Electron capture from N⁶⁺ (n = 3) into Ne⁹⁺ (n = 4)

An electron in ℝ³ has H = −½Δ − 10/r_A − 7/r_B in atomic units, with A and B fixed R apart. In ξ = (r_A+r_B)/R and η = (r_B−r_A)/R, the level 4dπ of NeN¹⁶⁺ has axial angular momentum m = 1, one node in ξ and one node in η, and 5fπ has one more in η (the names are those of the united atom). How close do their energies E come for 4 ≤ R ≤ 6?

Bounds are rounded outwards (lower ones down, upper ones up). Percentages and the tables' bounds on the gap come from the printed numbers.

A's n = 4 parabolic state with n₁ = 1, n₂ = 1 has E ≈ −25/8 − 7/R + 42/(5R³), and B's n = 3 state with n₂ = 0 has E ≈ −49/18 − 10/R + 45/(7R²) + 90/(49R³). To order 1/R these uncertified curves meet at 3/(29/72) = 7.45, and with all their terms at 4.85. Their combinations have 1 + 0 = 1 or 2 nodes in η.

With E = −2p²/R², 2r_Ar_B(H−E) is the sum of X = −∂(ξ²−1)∂ + 1/(ξ²−1) + p²(ξ²−1) − 17Rξ on ξ > 1 and Y = −∂(1−η²)∂ + 1/(1−η²) + p²(1−η²) − 3Rη on |η| < 1. Both levels use X's second eigenvalue α, with Y's second or third β. Those never coincide, so 4dπ and 5fπ can't cross. As α + β grows with p and vanishes at a level, the level is above a trial energy exactly when α + β > 0 there. On Laguerre and Legendre series, X and Y are diagonal plus a sum of squares. Dropping the squares beyond a cut gives exact floors under α and β, and zeroing the coefficients beyond it gives ceilings.
At R = 5.05 and p = 7.555, 4dπ has α ≤ −40.78 and β ≤ 40.68, so α + β ≤ −0.1, and 5fπ has α ≥ −40.79 and β ≥ 40.83, so α + β ≥ 0.04. In Y, 57.08(1−η²) − 15.15η crests at η = −0.13 with the value 58.1, 17.4 above 4dπ's β ≈ 40.7, so the electron has to tunnel from B to A.

At 5.05, cuts at N Laguerre and L Legendre terms give:
N | L | 4dπ | 5fπ | apart by at least | time
3 | 4 | [−7.88, −4.35] | [−7.08, −3.84] | overlap | 10 ms
3 | 6 | [−5.09, −4.46] | [−4.88, −4.29] | overlap | 10 ms
3 | 8 | [−4.69, −4.47] | [−4.51, −4.45] | overlap | 10 ms
3 | 10 | [−4.507, −4.478] | [−4.495, −4.468] | overlap | 10 ms
4 | 12 | [−4.4832, −4.4829] | [−4.4728, −4.4726] | 0.0101 | 10 ms
5 | 14 | [−4.4830, −4.4829] | [−4.4727, −4.4726] | 0.0102 | 10 ms

From 4 to 6 the two trade places. The last column has each one's probability (uncertified) of being on B's side of the crest in Y's potential.
R | 4dπ | 5fπ | gap ≤ | on B
4 | [−4.895, −4.894] | [−4.814, −4.813] | 0.082 | 0.83, 0.18
4.8 | [−4.562, −4.561] | [−4.545, −4.544] | 0.018 | 0.75, 0.25
4.95 | [−4.513, −4.512] | [−4.502, −4.501] | 0.012 | 0.55, 0.45
5.05 | [−4.48299, −4.48298] | [−4.47264, −4.47263] | 0.0104 | 0.32, 0.68
5.15 | [−4.456, −4.455] | [−4.444, −4.443] | 0.013 | 0.13, 0.87
5.3 | [−4.418, −4.417] | [−4.401, −4.400] | 0.018 | 0.03, 0.97
6 | [−4.270, −4.269] | [−4.224, −4.223] | 0.047 | <0.01, >0.99

A table says nothing between its rows, but the product RE falls as R grows, by the virial theorem. So on a stretch [x, y] the gap is at least (y × 5fπ's floor at y − x × 4dπ's ceiling at x)/y. For instance,
on [5.939, 6], (5.939×4.281 − 6×4.224)/6 ≥ 0.0134;
on [5.882, 5.939], (5.882×4.292 − 5.939×4.238)/5.939 ≥ 0.0128;
on [5.829, 5.882], (5.829×4.302 − 5.882×4.251)/5.882 ≥ 0.0122;
on [5.0556, 5.0614], (5.0556×4.4813 − 5.0614×4.4694)/5.0614 ≥ 0.00676;
on [5.0498, 5.0556], (5.0498×4.483 − 5.0556×4.4711)/5.0556 ≥ 0.00675;
on [5.0441, 5.0498], (5.0441×4.4846 − 5.0498×4.4727)/5.0498 ≥ 0.00683;
on [4.03, 4.102], (4.03×4.879 − 4.102×4.775)/4.102 ≥ 0.0183;
on [4, 4.03], (4×4.894 − 4.03×4.802)/4.03 ≥ 0.0555.
105 stretches prove a gap of at least 0.00600, 237 stretches (5.9 s) prove 0.00950, and 541 stretches (13 s) prove 0.0102. So the least gap is in [0.0102, 0.0104], which fixes it to 2.0%; its top end is 0.38% of N⁶⁺'s n = 3 binding energy.

The slopes of the two series differ by 3/R² − 12.9/R³ + 19.7/R⁴ = 0.0478 at R = 5.05. With that, Landau–Zener theory (no bound) gives even odds of capture in one passage at the radial speed π(0.0104)²/(2 ln 2 × 0.0478) = 0.0051.